Stability against breakup of t μ⁺ K⁻ π⁻

Four point charges move in continuous three-dimensional space, with H = Σ pᵢ²/2mᵢ + Σᵢ<ⱼ qᵢqⱼ/rᵢⱼ and ħ = 1. Particles 1 to 4 are t, K⁻, π⁻, μ⁺, with charges +1, −1, −1, +1 and masses 26.58, 4.672, 1.321, 1 in muon masses, so that energies are in muonic hartree. Only Coulomb forces act, and nothing decays. E is the bottom of the spectrum, at zero total momentum. Labels such as 12 name groups of particles. Is there a bound state, and by how much?

All bounds are rounded outwards (lower ones down, upper ones up). Percentages come from the printed numbers and, except the first trial function's, are rounded down.

By the HVZ theorem the continuum starts at the lowest breakup into two fragments. A trial energy proves binding only against lower bounds on those. A fragment with no attraction counts as 0, and a pair with attraction −g/r and ν = 1/mᵢ + 1/mⱼ has −g²/(2ν). Triples are bounded below by a verified local energy (Barta) or by their pairs. Upper bounds come from Gaussians or from their own breakups. Rounded outwards:
12 (t K⁻): g = 1, ν = 1/26.58 + 1/4.672, energy [−1.986782, −1.986781]
13 (t π⁻): g = 1, ν = 1/26.58 + 1/1.321, energy [−0.629228, −0.629227]
24 (K⁻ μ⁺): g = 1, ν = 1/4.672 + 1, energy [−0.411848, −0.411847]
34 (π⁻ μ⁺): g = 1, ν = 1/1.321 + 1, energy [−0.284576, −0.284575]
123 (t K⁻ π⁻): [−1.989700, −1.986781], not shown to be below its pair 12
124 (t K⁻ μ⁺): [−1.989580, −1.986781], not shown to be below its pair 12
134 (t π⁻ μ⁺): [−0.630040, −0.629227], not shown to be below its pair 13
234 (K⁻ π⁻ μ⁺): [−0.412635, −0.411847], not shown to be below its pair 24

The breakups are:
fragments | their charges | energy
12 + 34 | 0, 0 | [−2.271358, −2.271356]
124 + 3 | +1, −1 | [−1.989580, −1.986781]
123 + 4 | −1, +1 | [−1.989700, −1.986781]
13 + 24 | 0, 0 | [−1.041076, −1.041074]
134 + 2 | +1, −1 | [−0.630040, −0.629227]
234 + 1 | −1, +1 | [−0.412635, −0.411847]
14 + 23 | +2, −2 | 0
The lowest is 12 + 34.

A first trial function is exp(−Σ aᵢⱼrᵢⱼ²), with a₁₂ = 4.5, a₁₃ = 0.0030, a₂₄ = 0.0013, a₃₄ = 0.091 and the rest zero. Its kinetic energy is (3/2)Σaν ≈ (3/2)(4.5 × 0.2517 + 0.0030 × 0.7946 + 0.0013 × 1.214 + 0.091 × 1.757) ≈ 1.945. Each ⟨1/r⟩ is √(8/(πΩ)), where Ω is the pair's resistance in a network of conductances aᵢⱼ: Ω₁₂ = 0.2222, Ω₁₃ = 233.6, Ω₁₄ = 237.9, Ω₂₃ = 233.7, Ω₂₄ = 238.0, Ω₃₄ = 10.88. The potential energy is −3.385 − 0.1044 + 0.1035 + 0.1044 − 0.1034 − 0.4838 ≈ −3.869. The total, about −1.924, is 15% short of −2.271358.

Sums of such Gaussians, with every aᵢⱼ locally optimized as a random search adds terms, under a growing cap on their widths, give in ball arithmetic the upper bounds U. Margins are relative, and rounded down.
Gaussians | U | margin below −2.271358 | seconds
1 | −1.9251 | −15.3% | 0.07
3 | −2.1999 | −3.15% | 0.2
8 | −2.2649 | −0.285% | 0.6
20 | −2.270722 | −0.0281% | 1.5
60 | −2.271235 | −0.00542% | 3.1
200 | −2.271303 | −0.00243% | 12

The best U stays 5.3×10⁻⁵ above the fragments' upper bound, with ⟨r₂₄⟩ = 100 in the last trial state. So no binding is found, though these bounds don't exclude it. A separate splitting of H into triples gives E ≥ −2.2907, so the binding energy is at most 0.0194.